Ground-state bootstrap of a Kerr oscillator with one-photon driving

A bosonic mode a has, with no cut-off on the number of quanta,
  H = a†²a² − 6a†a − (a† + a).
Bound its lowest eigenvalue E₀ on both sides.

Bounds, including derived ones, are rounded outwards (lower ones down, upper ones up). Widths and growth factors come from the printed numbers.

Means are taken in a ground state, averaged over complex conjugation, so they are real. The equation of motion is
  [a, H] = 2a†a² − 6a − 1
For y(m, n) = ⟨a†ᵐaⁿ⟩, stationarity is the recursion
  2(m − n) y(m + 1, n + 1) + (m − n)(m + n − 7) y(m, n) + n y(m, n − 1) − m y(m − 1, n) = 0
Some of its first cases, as ⟨[O, H]⟩ = 0, are
  O = a: 2⟨a†a²⟩ − 6⟨a⟩ − 1 = 0
  O = a²: 4⟨a†a³⟩ − 10⟨a²⟩ − 2⟨a⟩ = 0
  O = a†a²: 2⟨a†²a³⟩ − 4⟨a†a²⟩ + ⟨a²⟩ − 2⟨a†a⟩ = 0
  O = a³: 6⟨a†a⁴⟩ − 12⟨a³⟩ − 3⟨a²⟩ = 0
No operator lowers the ground energy, so ⟨O†[H, O]⟩ ≥ 0:
  O = a: −2⟨a†²a²⟩ + 6⟨a†a⟩ + ⟨a⟩ ≥ 0
  O = a†: 2⟨a†²a²⟩ − 2⟨a†a⟩ − ⟨a⟩ − 6 ≥ 0
  O = a†a: ⟨a⟩ ≥ 0
  O = a²: −4⟨a†³a³⟩ + 10⟨a†²a²⟩ + 2⟨a†a²⟩ ≥ 0
  O = a†²: 4⟨a†³a³⟩ + 14⟨a†²a²⟩ − 2⟨a†a²⟩ − 16⟨a†a⟩ − 4⟨a⟩ − 20 ≥ 0

For a short certificate, H equals −15.04 + v†Gv, where the positive pivots of G's Gaussian elimination show that it is a sum of squares:
  v = (a², a†a, a, a†, 1), G = [0.034, 0, −0.09652, 0, 0.1029; 0, 0.966, 0.37712, −0.2806, −3.744; −0.09652, 0.37712, 0.43429, −0.1029, −1.786; 0, −0.2806, −0.1029, 0.08771, 1.0666; 0.1029, −3.744, −1.786, 1.0666, 14.95229], pivots ≈ 0.034, 0.97, 0.013, 0.0028, 0.043
So E₀ ≥ −15.04.

By themselves, squares O†O with O above degree 2 add nothing, since their leading terms can't cancel. They count in the rows that impose both ⟨O†O⟩ ≥ 0 and ⟨O†[H, O]⟩ ≥ 0. The table has the least and greatest ⟨H⟩ that the constraints allow, for all O up to a degree, from exactly checked semidefinite duals. The width between them is relative to 2.39, the best upper bound's gain over the best coherent state, whose energy is about −12.544.

constraints | free moments | lower | upper | width | seconds
squares only | 8 | −14.945 | none | — | 0.02
both, degree 2 | 7 | −14.944 | −10.71 | 1.8 | 0.03
both, degree 3 | 10 | −14.93052 | −14.885 | 0.019 | 0.06
both, degree 4 | 13 | −14.93024 | −14.9262 | 0.0017 | 0.09
both, degree 5 | 16 | −14.92992385 | −14.92992384 | 4.2×10⁻⁹ | 0.2

A trial state with 70 oscillator states gives E₀ ≤ −14.92992384. With constraints left out at degree 3, each bound's distance from the opposite end of the best interval, [−14.92992385, −14.92992384], grows by the factor in brackets:

restriction | lower | upper
O above degree 2 only annihilates | −14.9345 (×7.7) | −10.72 (×94)
O above degree 2 has at most one creation operator | −14.9342 (×7.2) | −11.61 (×74)
⟨O†[H, O]⟩ ≥ 0 only to degree 2, stationarity kept | −14.9323 (×4.0) | −11.61 (×74)
⟨O†O⟩ only to degree 2 | −14.9359 (×10) | −14.874 (×1.2)

With ⟨H⟩ at most the trial state's energy, the constraints bound other means, beside uncertified values.

mean of | certified at degree 3 | an optimum with squares only
a†a | [3.7018, 3.7040] | 3.70
a†²a² | [10.639, 10.654] | 10.62
a† + a | [3.3566, 3.3609] | 3.35
a†² + a² | [3.8928, 3.8976] | 3.80

The best coherent state, rounded to a = 1.8, gives E₀ ≤ −12.542. On the Fock states |2⟩, |3⟩, |4⟩, |5⟩, |6⟩,
  H = [−10, −√3, 0, 0, 0; −√3, −12, −2, 0, 0; 0, −2, −12, −√5, 0; 0, 0, −√5, −10, −√6; 0, 0, 0, −√6, −6],
and the vector (0.31, 0.87, 1, 0.53, 0.14) gives E₀ ≤ −14.914. The ratio ⟨a†²a²⟩/⟨a†a⟩² is in [0.7754, 0.7775], so the number distribution is narrower than Poisson's.